Three-spin clusters in a Heisenberg magnet on a graph of eight sites and eight bonds

Site i has spin sᵢ and spin vector Sᵢ (ħ = 1). Enclose the lowest eigenvalue E₀ of
  (a) H = 4S₁·S₂ + 4S₁·S₃ + 4S₂·S₄ + 4S₃·S₅ + 3S₄·S₆ + 3S₅·S₆ + 4S₆·S₇ + 4S₇·S₈, with all spins 1/2
  (b) H = S₁·S₂ + S₁·S₃ + 4S₂·S₄ + 4S₃·S₅ + 4S₄·S₆ + 4S₅·S₆ + 4S₆·S₇ + 4S₇·S₈, with all spins 1/2
  (c) H = S₁·S₂ + S₁·S₃ + 2S₂·S₄ + 2S₃·S₅ + 3S₄·S₆ + 3S₅·S₆ + 3S₆·S₇ + S₇·S₈, with all spins 1/2

Bounds are rounded outwards (lower ones down, upper ones up). Percentages come from the rounded numbers as printed.

(a) Giving each term its own lowest eigenvalue, E₀ ≥ −45/2. On the doublets of three spins ½, the swaps 2Sᵢ·Sⱼ + ½ act as reflections in mirrors 60° apart. So a cluster with couplings u, v, w has the levels −(u + v + w)/4 ± R/2, with R² = u² + v² + w² − uv − uw − vw, and a quartet at (u + v + w)/4. Split H into these parts:
  3S₁·S₂ + 3S₁·S₃ has R² = 9 + 9 − 9 = 9, minimum −3
  S₁·S₂ + S₂·S₄ has R² = 1 + 1 − 1 = 1, minimum −1
  S₁·S₃ + S₃·S₅ has R² = 1, minimum −1
  3S₂·S₄ + 3S₄·S₆ has R² = 9, minimum −3
  3S₃·S₅ + 3S₅·S₆ has R² = 9, minimum −3
  4S₆·S₇ + 4S₇·S₈ has R² = 16 + 16 − 16 = 16, minimum −4
The shared terms add up: 3 + 1 = 4 for S₁·S₂, S₁·S₃; 1 + 3 = 4 for S₂·S₄, S₃·S₅. So E₀ ≥ −15.

For an upper bound, take 3a + 3b − c − d, where a = (1,2)(3,5)(4,6)(7,8), b = (1,3)(2,4)(5,6)(7,8), c = (1,6)(2,5)(3,4)(7,8), d = (1,2)(3,5)(4,8)(6,7) are products of singlets (↑↓ − ↓↑)/√2. Between two of them, Sᵢ·Sⱼ is −3/4 or 3/4 times the overlap if their bonds link i to j in an odd or even number of steps, and otherwise 0. So
  ⟨a|H|a⟩ = (3/4)(−4 − 4 − 3 − 4) = −45/4
  ⟨a|b⟩ = 1/4, ⟨a|H|b⟩ = (3/16)(−4 − 4 − 4 − 4 − 3 − 3 − 4) = −39/8
  ⟨a|c⟩ = −1/4, ⟨a|H|c⟩ = (−3/16)(−4 − 4 − 4 − 4 − 3 − 3 − 4) = 39/8
  ⟨a|d⟩ = −1/2, ⟨a|H|d⟩ = (−3/8)(−4 − 4 − 3 − 4 − 4) = 57/8
  ⟨b|H|b⟩ = (3/4)(−4 − 4 − 3 − 4) = −45/4
  ⟨b|c⟩ = −1/4, ⟨b|H|c⟩ = (−3/16)(−4 − 4 − 4 − 4 − 3 − 3 − 4) = 39/8
  ⟨b|d⟩ = −1/8, ⟨b|H|d⟩ = (−3/32)(−4 − 4 − 4 − 4 − 3 − 3 − 4 − 4) = 45/16
  ⟨c|H|c⟩ = (3/4)(−4) = −3
  ⟨c|d⟩ = 1/8, ⟨c|H|d⟩ = (3/32)(−4 − 4 − 4 − 4 − 3 − 3 − 4 − 4) = −45/16
  ⟨d|H|d⟩ = (3/4)(−4 − 4 − 4) = −9
and ⟨H⟩ = [9·(−45/4) + 18·(−39/8) − 6·(39/8) − 6·(57/8) + 9·(−45/4) − 6·(39/8) − 6·(45/16) − 3 + 2·(−45/16) − 9]/[9 + 18·(1/4) − 6·(−1/4) − 6·(−1/2) + 9 − 6·(−1/4) − 6·(−1/8) + 1 + 2·(1/8) + 1] = −284/21 ≤ −13.5238.

Hence −15 ≤ E₀ ≤ −13.5238, a gap of 11% of the trial energy's depth below the spectrum's mean (at 0). Numerically (uncertified) E₀ ≈ −13.8014, so the lower bound has 81% of the slack.

(b) Term by term, E₀ ≥ −39/2. Split H into these parts:
  S₁·S₂ + S₁·S₃ has R² = 1, minimum −1
  4S₂·S₄ + 4S₄·S₆ has R² = 16, minimum −4
  4S₃·S₅ + 4S₅·S₆ has R² = 16, minimum −4
  4S₆·S₇ + 4S₇·S₈ has R² = 16, minimum −4
So E₀ ≥ −13.

For an upper bound, take 4a + 4b + 3c − d, where a = (1,2)(3,5)(4,6)(7,8), b = (1,3)(2,4)(5,6)(7,8), c = (1,8)(2,4)(3,5)(6,7), d = (1,6)(2,5)(3,4)(7,8). So
  ⟨a|H|a⟩ = (3/4)(−1 − 4 − 4 − 4) = −39/4
  ⟨a|b⟩ = 1/4, ⟨a|H|b⟩ = (3/16)(−1 − 1 − 4 − 4 − 4 − 4 − 4) = −33/8
  ⟨a|c⟩ = 1/4, ⟨a|H|c⟩ = (3/16)(−1 − 4 − 4 − 4 − 4 − 4) = −63/16
  ⟨a|d⟩ = −1/4, ⟨a|H|d⟩ = (−3/16)(−1 − 1 − 4 − 4 − 4 − 4 − 4) = 33/8
  ⟨b|H|b⟩ = (3/4)(−1 − 4 − 4 − 4) = −39/4
  ⟨b|c⟩ = 1/4, ⟨b|H|c⟩ = (3/16)(−1 − 4 − 4 − 4 − 4 − 4) = −63/16
  ⟨b|d⟩ = −1/4, ⟨b|H|d⟩ = (−3/16)(−1 − 1 − 4 − 4 − 4 − 4 − 4) = 33/8
  ⟨c|H|c⟩ = (3/4)(−4 − 4 − 4) = −9
  ⟨c|d⟩ = −1/4, ⟨c|H|d⟩ = (−3/16)(−4 − 4 − 4 − 4) = 3
  ⟨d|H|d⟩ = (3/4)(−4) = −3
and ⟨H⟩ = [16·(−39/4) + 32·(−33/8) + 24·(−63/16) − 8·(33/8) + 16·(−39/4) + 24·(−63/16) − 8·(33/8) + 9·(−9) − 6·3 − 3]/[16 + 32·(1/4) + 24·(1/4) − 8·(−1/4) + 16 + 24·(1/4) − 8·(−1/4) + 9 − 6·(−1/4) + 1] = −178/15 ≤ −11.8666.

Hence −13 ≤ E₀ ≤ −11.8666, a gap of 9.6% of the trial energy's depth below the spectrum's mean (at 0). Numerically E₀ ≈ −12.0307, so the lower bound has 86% of the slack.

(c) Term by term, E₀ ≥ −12. Split H into these parts:
  S₁·S₂ + S₁·S₃ has R² = 1, minimum −1
  2S₂·S₄ + 2S₄·S₆ has R² = 4 + 4 − 4 = 4, minimum −2
  2S₃·S₅ + 2S₅·S₆ has R² = 4, minimum −2
  S₄·S₆ + S₆·S₇ has R² = 1, minimum −1
  S₅·S₆ + S₆·S₇ has R² = 1, minimum −1
  S₆·S₇ + S₇·S₈ has R² = 1, minimum −1
Here 2 + 1 = 3 for S₄·S₆, S₅·S₆; 1 + 1 + 1 = 3 for S₆·S₇. So E₀ ≥ −8.

For an upper bound, take a + b + c, where a = (1,2)(3,5)(4,6)(7,8), b = (1,3)(2,4)(5,6)(7,8), c = (1,8)(2,4)(3,5)(6,7). So
  ⟨a|H|a⟩ = (3/4)(−1 − 2 − 3 − 1) = −21/4
  ⟨a|b⟩ = 1/4, ⟨a|H|b⟩ = (3/16)(−1 − 1 − 2 − 2 − 3 − 3 − 1) = −39/16
  ⟨a|c⟩ = 1/4, ⟨a|H|c⟩ = (3/16)(−1 − 2 − 2 − 3 − 3 − 1) = −9/4
  ⟨b|H|b⟩ = (3/4)(−1 − 2 − 3 − 1) = −21/4
  ⟨b|c⟩ = 1/4, ⟨b|H|c⟩ = (3/16)(−1 − 2 − 2 − 3 − 3 − 1) = −9/4
  ⟨c|H|c⟩ = (3/4)(−2 − 2 − 3) = −21/4
and ⟨H⟩ = [−21/4 + 2·(−39/16) + 2·(−9/4) − 21/4 + 2·(−9/4) − 21/4]/[1 + 2·(1/4) + 2·(1/4) + 1 + 2·(1/4) + 1] = −79/12 ≤ −6.5833.

Hence −8 ≤ E₀ ≤ −6.5833, a gap of 22% of the trial energy's depth below the spectrum's mean (at 0). Numerically E₀ ≈ −6.9237, so the lower bound has 76% of the slack.